A one-dimensional cluster A₂B with contact forces

The real line holds two bosons A of mass 9 and one particle B of mass 2. H = Σpᵢ²/2mᵢ + Σgᵢⱼδ(xᵢ − xⱼ) over three pairs (ħ = 1), where g(AA) = −1 and g(AB) = −2. Is A₂B stable, and where is the bottom E of its spectrum?

Decimal bounds, including those on the margin of stability, are rounded outwards (lower ones down, upper ones up). Percentages come from the printed bounds.

A pair of reduced mass μ has the cusp exp(−κ|x|), with κ = −μg: κ(AA) = 1 × 9/2 = 9/2 and κ(AB) = 2 × 18/11 = 36/11. So A₂ is bound at −½ × 9/2 × 1 = −9/4 and AB is bound at −½ × 36/11 × 2 = −36/11.

Hall–Post: the internal kinetic energy is the sum of the pairs' relative ones with weights (mᵢ + mⱼ)/20, and each weight divides that pair's energy. That gives E ≥ −(9/4)/(9/10) − 2 × (36/11)/(11/20) = −3485/242 ≥ −14.4009.

Barta: E is at least the least Hψ/ψ of any positive ψ. The product ψ of the three cusps cancels every δ, and decays in each gap at the rate a = Σκ of the pairs spanning it. With vᵢ = −∂ᵢ ln ψ/mᵢ, the two orderings up to reflection have
ordering | a | v | Hψ/ψ = −Σ½mv² | probability
AAB | 171/22, 72/11 | −19/22, 3/22, 36/11 | −3249/968 − 81/968 − 1296/121 = −6849/484 | 19/27
ABA | 171/22, 171/22 | −19/22, 0, 19/22 | −3249/968 − 3249/968 = −3249/484 | 8/27
The least value, in AAB, proves E ≥ −6849/484 ≥ −14.1509. The probabilities go as 1/Πa, halved for ABA with no separate mirror image, and averaging gives E ≤ −1577/132 ≤ −11.9469.

The v need not be a gradient. Squaring ∂ᵢ + mᵢvᵢ proves E ≥ −max Σ½mv² whenever the separation speeds of two neighbours, before and after their exchange, add up to at least −2g: 2 for AA and 4 for AB. The optimum rounds to this, with v reversed and negated in mirror images.
ordering | v | Σ½mv²
AAB | −0.83, 0.17, 3 | 12.2301
ABA | −1.17, 0, 1.17 | 12.3201
In AAB, for instance, AA has 2 × 1 = 2 and AB has 2.83 + 1.17 = 4 with ABA. Hence E ≥ −12.3201.

For an upper bound, let the rate in a gap depend freely on the two groups that it separates: a = 8.4 for A–AB and 6.1 for B–A₂.
ordering | probability | v | Σ½mv² | contacts Σga
AAB | 0.7336 | −14/15, 23/90, 3.05 | 13.52 | −8.4 − 12.2 = −20.6
ABA | 0.2664 | −14/15, 0, 14/15 | 7.840 | −16.8 − 16.8 = −33.6
The unrounded entries give E ≤ −12.0585, and sums of 3, 8 and 24 such functions, with identical particles told apart and then symmetrized, give −12.0925, −12.1094 and −12.1118 (0.71 s).

Against E ≤ −12.1118, relative gaps are 19% for Hall–Post, 17% for Barta and 1.1% for the unrounded v, whose bound is −12.2501 (7 ms). Uncertified, the optimum's multipliers (and the trial state) give probability 0.778 (0.745) to AAB and 0.222 (0.255) to ABA, while ⟨δ⟩ is 5.83 (6.06) for AA and 4.67 (4.54) for AB.

Thresholds are −36/11 for A + AB and −9/4 for B + A₂. So A₂B is stable, by at least 8.8390 and at most 8.9774, against A + AB.